Orientation of FHgCl in 8 kV/cm and 15 GW/cm²

Treat FHgCl as a rigid linear rotor with B = 2.069 GHz. A static field of 8 kV/cm acts on its dipole of 0.82 D, and a nonresonant laser of 15 GW/cm², polarized along that field, acts on its polarizability anisotropy of 4.9 Å³ (B3LYP/def2-TZVPPD). The coupling is 0.5034 GHz per D·kV/cm and 0.3163 GHz per Å³·GW/cm². In units of B, rounded, with constants dropped and nuclear spin ignored,

H = J² − 1.6 cos θ − 11.2 cos²θ,

where θ is the angle between axis and field. The angular momentum J has projection M = 0 on the field. Bound the lowest energy E in this sector, and its ⟨cos θ⟩. All claims are about this model, not about experiment.

Bounds, including derived ones and the tabulated min U and max U, are rounded outwards (lower ones down, upper ones up). Slacks come from the printed numbers.

Put c = cos θ and write the state's θ dependence as f(c). Then H takes f to −(1 − c²)f″ + 2cf′ + (−1.6c − 11.2c²)f. Dropping the derivatives gives E ≥ −12.80, from c = 1. The field-free state f = 1 has ⟨c⟩ = 0 and ⟨c²⟩ = 1/3, so E ≤ −3.733.

For f = exp(∫W dc) the local energy is

U = −1.6c − 11.2c² + 2cW − (1 − c²)(W′ + W²),

and Barta's inequalities put E between its least and greatest values on [−1, 1]. The least is concave in W, so finding a good polynomial W is a convex problem.

W = 0.8 gives U = −0.64 − 10.56c², with minima −11.20 at c = ±1.

W = 0.9 + 2c gives U = −2.81 − 3.4c − 8.39c² + 3.6c³ + 4c⁴, with minima −7.400 at c = −1 and −7.463 at c = 0.85.

W = 1.781 + 2.101c − 0.986c² gives U ≈ −5.27296 − 3.54976c − 2.62711c² + 7.68293c³ − 0.07013c⁴ − 4.14317c⁵ + 0.9722c⁶, with minima −7.0081 at c = −0.97, −7.0087 at c = 0.7 and −7.0080 at c = 1.

In the table, Ritz's upper bound uses a polynomial f of one degree more than W. Degree 25 gives E ≤ −6.93388798, which is 3.20 below the field-free state's energy. Slack is the distance from min U up to that bound, relative to 3.20. The moments are those of the dual optimum, an uncertified distribution on the lowest points of U.

degree of W | min U | slack | max U | Ritz | ⟨c⟩ | ⟨c²⟩ | time
0 | −11.2 | 133% | −0.6 | −5.2 | 0.000 | 1.000 | 40 ms
1 | −7.47 | 17% | −2.4 | −6.49 | 0.707 | 0.730 | 40 ms
2 | −7.009 | 2.3% | −4.6 | −6.844 | 0.801 | 0.710 | 70 ms
3 | −6.948 | 0.44% | −5.4 | −6.923 | 0.802 | 0.709 | 90 ms
5 | −6.9397 | 0.18% | −5.9 | −6.933835 | 0.812 | 0.709 | 100 ms
7 | −6.93443 | 0.017% | −6.70 | −6.93388790 | 0.818 | 0.709 | 300 ms
10 | −6.933944 | 0.0018% | −6.893 | −6.93388798 | 0.819 | 0.709 | 500 ms

The state of degree 25 has ⟨c⟩ = 0.819 and ⟨c²⟩ = 0.709. Altogether −6.933944 ≤ E ≤ −6.93388798, or about −14.35 GHz for FHgCl. Barta's lower bound is closer than Ritz's upper one at degree 2. The constant W = 1.6/2 would make U flat, and the bound exact, if the cos²θ coupling were W² ≈ 0.640 in place of 11.2.

E is concave in the coupling x = 1.6 of cos θ, with slope −⟨cos θ⟩. Lower bounds on either side (each from its own W), with the Ritz bound at x (rounded up), therefore enclose the slope. W of degree 0 gives E ≥ −13 at x = −8.4 and E ≥ −16 at 11.6, so (−13 + 6)/10 ≤ ⟨cos θ⟩ ≤ (−6 + 16)/10, or −0.7 ≤ ⟨cos θ⟩ ≤ 1.0 (one side is trivial). W of degree 1 gives E ≥ −7.4 at x = −1.4 and E ≥ −9.7 at 4.6, so (−7.4 + 6.9)/3 ≤ ⟨cos θ⟩ ≤ (−6.9 + 9.7)/3, or −0.2 ≤ ⟨cos θ⟩ ≤ 1.0 (one side is trivial). W of degree 10 gives E ≥ −6.85215 at x = 1.5 and E ≥ −7.01589 at 1.7, so (−6.85215 + 6.93388)/0.1 ≤ ⟨cos θ⟩ ≤ (−6.93388 + 7.01589)/0.1, or 0.8173 ≤ ⟨cos θ⟩ ≤ 0.8201. The mean dipole of FHgCl along the field is between 0.6701 and 0.6725 D.

Gaps and ratios use the printed bounds unless stated. Intermediate decimals and uncertified values are each rounded from full precision. The final lower bound is the table's at degree 10.